A donor with 25 nuclei, in a field

An electron spin 1/2 has H = 100 Sᶻ + Σ A S·I (model values, MHz) with 1 × ⁷⁵As (I = 3/2, A = 40), 12 × ²⁹Si (I = 1/2, A = 8) and 12 × ²⁹Si (I = 1/2, A = 6). Bound the lowest energy E at M = Sᶻ + Σ Iᶻ = −10, 0 and 4.

Bounds are rounded outwards (lower ones down, upper ones up), and the pieces' minima and the coefficients in Hψ/ψ are rounded down. Gains and percentages come from the printed bounds.

A star of bonds has no sign problem, so by Perron–Frobenius each group's total spin K is maximal in the lowest state, K = (3/2, 6, 6). Give each a piece A S·K + βSᶻ − μm, with m = Sᶻ + Kᶻ. These sum to H − μM if Σβ = 100 + 2μ, and then E ≥ μM + the sum of their minima. Their lower Breit–Rabi levels are −A/4 − μm − ½√(A²(K+½)² + 2Aβm + β²), or AK/2 ± β/2 − μm in the stretched states m = ±(K+½). With μ = 0, β = (88, 7, 5) gives E ≥ −82.774 − 31.022 − 23.157 = −136.953 at every M.

Barta's bound is E ≥ min Hψ/ψ for any ψ > 0, with the off-diagonal elements made negative. View a group as 2K qubits with n up, and take ψ = Π zⁿ. To the diagonal energy, flip-flops add −Σ|A|z(2K − n)/2 with the electron up, and −Σ|A|n/(2z) with it down.

M = −10. The basis state Sᶻ = −1/2, Kᶻ = (3/2, −5, −6) gives E ≤ −(100 + 40×3/2 − 8×5 − 6×6)/2 = −42. With μ = −4 the minima are:
  A = 40, β = 17, at m = 0: −10 − ½√(80² + 17²) ≥ −50.894
  A = 8, β = 42, at m = −9/2: −2 − 18 − ½√(52² − 3024 + 42²) ≥ −39.000
  A = 6, β = 33, at m = −11/2: −1.5 − 22 − ½√(39² − 2178 + 33²) ≥ −33.893
So E ≥ −50.894 − 39.000 − 33.893 + 40 = −83.787. With z = (1.2, 0.3, 0.21), Hψ/ψ is at least:
  electron up, Σn = 3: −115.96 + 44n₁ + 5.2n₂ + 3.63n₃, least at (0, 0, 3): −105.07
  electron down, Σn = 4: 22 − 36.667n₁ − 17.334n₂ − 17.286n₃, least at (3, 1, 0): −105.335
So E ≥ −105.335 by Barta. Diagonalizing 24 states certifies [−69.704, −69.703], with ⟨Kᶻ⟩ ≈ (0.17, −4.75, −5.28).

M = 0. The basis state Sᶻ = −1/2, Kᶻ = (3/2, 5, −6) gives E ≤ −(100 + 40×3/2 + 8×5 − 6×6)/2 = −82. With μ = −2.5 the minima are:
  A = 40, β = 14, at m = 1: −10 + 2.5 − ½√(80² + 1120 + 14²) ≥ −51.421
  A = 8, β = 42, at m = 1/2: −2 + 1.25 − ½√(52² + 336 + 42²) ≥ −35.406
  A = 6, β = 39, at m = −3/2: −1.5 − 3.75 − ½√(39² − 702 + 39²) ≥ −29.437
So E ≥ −51.421 − 35.406 − 29.437 = −116.264. With z = (1.6, 1.6, 1), Hψ/ψ is at least:
  electron up, Σn = 13: −230.8 + 52n₁ + 10.4n₂ + 6n₃, least at (0, 1, 12): −148.4
  electron down, Σn = 14: 22 − 32.5n₁ − 6.5n₂ − 6n₃, least at (3, 11, 0): −147
So E ≥ −148.4 by Barta. Diagonalizing 96 states certifies [−102.027, −102.026], with ⟨Kᶻ⟩ ≈ (0.99, 0.69, −1.34).

M = 4. The basis state Sᶻ = −1/2, Kᶻ = (3/2, 6, −3) gives E ≤ −(100 + 40×3/2 + 8×6 − 6×3)/2 = −95. With μ = −2 the minima are:
  A = 40, β = 25, at m = 1: −10 + 2 − ½√(80² + 2000 + 25²) ≥ −55.500
  A = 8, β = 36, at m = 5/2: −2 + 5 − ½√(52² + 1440 + 36²) ≥ −33.879
  A = 6, β = 35, at m = 1/2: −1.5 + 1 − ½√(39² + 210 + 35²) ≥ −27.685
So E ≥ −55.500 − 33.879 − 27.685 − 8 = −125.064. With z = (1.8, 2.6, 3.7), Hψ/ψ is at least:
  electron up, Σn = 17: −388 + 56n₁ + 14.4n₂ + 14.1n₃, least at (0, 5, 12): −146.8
  electron down, Σn = 18: 22 − 31.112n₁ − 5.539n₂ − 3.811n₃, least at (3, 12, 3): −149.237
So E ≥ −149.237 by Barta. Diagonalizing 72 states certifies [−111.168, −111.167], with ⟨Kᶻ⟩ ≈ (1.17, 2.56, 0.66).

Each bound's distance from the upper end of E's enclosure, relative to that end's gain below the basis state. The last two bounds optimize a log ψ that is quadratic in the n's:
M | gain | pieces | Barta | quadratic, lower | quadratic, upper
−10 | 27.703 | 51% | 129% | −70.77 (3.9%) | −69.657 (0.17%)
0 | 20.026 | 71% | 232% | −104.78 (14%) | −101.952 (0.37%)
4 | 16.167 | 86% | 235% | −113.84 (17%) | −111.102 (0.40%)